Band bottom of a tetragonal array of quantum dots with space group P4/nmm

A particle in the infinite continuum has H = −∇²/(4π²) + V. The cell is spanned by perpendicular vectors of lengths 1, 1 and 1.5. With centres in fractional coordinates, V = −2 in balls of radius 0.32 centred at (1/4, 1/4, 0.6) and (3/4, 3/4, 0.4); and V = 0 elsewhere. Bound its least energy E₀.

Bounds are rounded outwards (lower ones down, upper ones up), and each term in a sum's upper bound is rounded up. Percentage widths come from the printed numbers.

The balls fill f = 2×(4π/3)×0.32³/1.5 ≈ 0.18301 of the cell. So ⟨V⟩ ≈ −0.36602, its variance is σ² ≈ 0.5981, and −2 ≤ E₀ ≤ −0.366. Wave vectors are listed in the reciprocal basis, so exp(2πi G·r) is periodic for integers G = (h, j, l), and |G|² = h² + j² + (4/9)l². The ground state is periodic, and every wave but the constant has kinetic energy t = |G|² ≥ 4/9. Temple's bound fails, since 4/9 − 2 doesn't exceed ⟨V⟩. Capping all those t at 4/9 lowers H to 4/9 + V minus 4/9 times the projector on the constant. So E is a lower bound if 4/9 + V − E is positive, with harmonic mean at least 4/9. At E = −1.654 that mean is 1/(0.18301/(4/9 − 0.346) + 0.81699/(4/9 + 1.654)) ≈ 0.4448.

The Fourier coefficients are V(G) = V f F S, where F = 3(sin x − x cos x)/x³ at x = 2π|G| × radius, and S is the mean of exp(−2πi G·r) over the centres. Let w sum |V(G)|² over a set of equivalent G, so that by Parseval the w total σ². Among the first shells, it vanishes for (1, 0, 0). Off the constant, H ≥ t − 2, so by the Schur complement any E below −14/9 with Σ w/(t − 2 − E) ≤ ⟨V⟩ − E is a lower bound. Try E = −1.67, with F and w calculated from unrounded values:

G | count | t | x | F | S | w | w/(t − 0.33) ≤
(0, 0, 1) | 2 | 4/9 | 1.34 | 0.831 | −0.809 | 0.12125 | 1.0595
(1, 0, 1) | 8 | 13/9 | 2.42 | 0.526 | 0.588 | 0.1023 | 0.0918
(0, 0, 2) | 2 | 16/9 | 2.68 | 0.443 | 0.309 | 0.00502 | 0.0035
(1, 1, 0) | 4 | 2 | 2.84 | 0.393 | −1 | 0.08277 | 0.0496
(1, 1, 1) | 8 | 22/9 | 3.14 | 0.303 | 0.809 | 0.06457 | 0.0306
(1, 0, 2) | 8 | 25/9 | 3.35 | 0.245 | −0.951 | 0.05807 | 0.0238
(1, 1, 2) | 8 | 34/9 | 3.91 | 0.107 | −0.309 | 0.00116 | 0.0004

The remaining 0.163, or 27% of σ², has t ≥ 4 and adds at most 0.0445. The total, 1.3037, is under ⟨V⟩ − E ≥ 1.3039, so E₀ ≥ −1.67, which is worse than −1.654.

In real space, cut out a ball of radius 0.384 around each dot, with a free (Neumann) wall, which can only lower the energy. These don't overlap, and H ≥ 0 between them. At E = −1.304 the radial solution sin(qr)/r has q ≈ 5.242, no node, and u′/u ≈ −3.686 at r = 0.32. The outer solution, with decay rate 7.175 and no slope at the wall, has the lower value −3.690 there. Joined, they make a positive u with Hu ≥ Eu, so E₀ ≥ −1.304, which is better than −1.654.

Now keep all waves below t = Λ, and write [g] for a function's matrix in them. Schur's bound subtracts ([V²] − [V]²)/(Λ − 2 − E) from [V]. Capping the kinetic energy at Λ replaces [V] by [1/(Λ + V − E)]⁻¹ − Λ + E, since a positive g is at least [1/g]⁻¹. Either way, E is a lower bound if t plus that matrix has no eigenvalue below E.

waves | Λ | Ritz (upper) | Schur | capped | width/(⟨V⟩ − E₀) | time
1 | 4/9 | −0.36 | −1.94 | −1.66 | 231% | 5 ms
17 | 2 | −0.66 | −1.34 | −1.09 | 77% | 6 ms
45 | 4 | −0.899 | −1.014 | −0.980 | 14% | 8 ms
145 | 76/9 | −0.917 | −0.949 | −0.945 | 5.0% | 33 ms
375 | 16 | −0.9260 | −0.9355 | −0.9350 | 1.6% | 0.2 s
1009 | 265/9 | −0.9278 | −0.9315 | −0.9314 | 0.64% | 2.8 s

So −0.9314 ≤ E₀ ≤ −0.9278. The table's percentages take ⟨V⟩ − E₀ as 0.56178. From 145 waves on, the width falls about as Λ^−1.6. The Ritz state has kinetic energy 0.48, and 70% of its weight in the balls, which fill 18%.

Second-order perturbation theory has Σw/t ≈ 0.2728 + 0.0708 + 0.0028 + 0.0414 + 0.0264 + 0.0209 + 0.0003, plus at most 0.0408. Its energy, in [−0.843, −0.801], is provably too high.

At other strengths:

V scaled by | ⟨V⟩ | capped, one wave | E₀ from 375 waves
−1 | 0.366 | 0.068 | [0.1475, 0.1492]
0.25 | −0.092 | −0.232 | [−0.1246, −0.1240]
1 | −0.366 | −1.654 | [−0.9350, −0.9260]
4 | −1.464 | −7.641 | [−6.312, −6.259]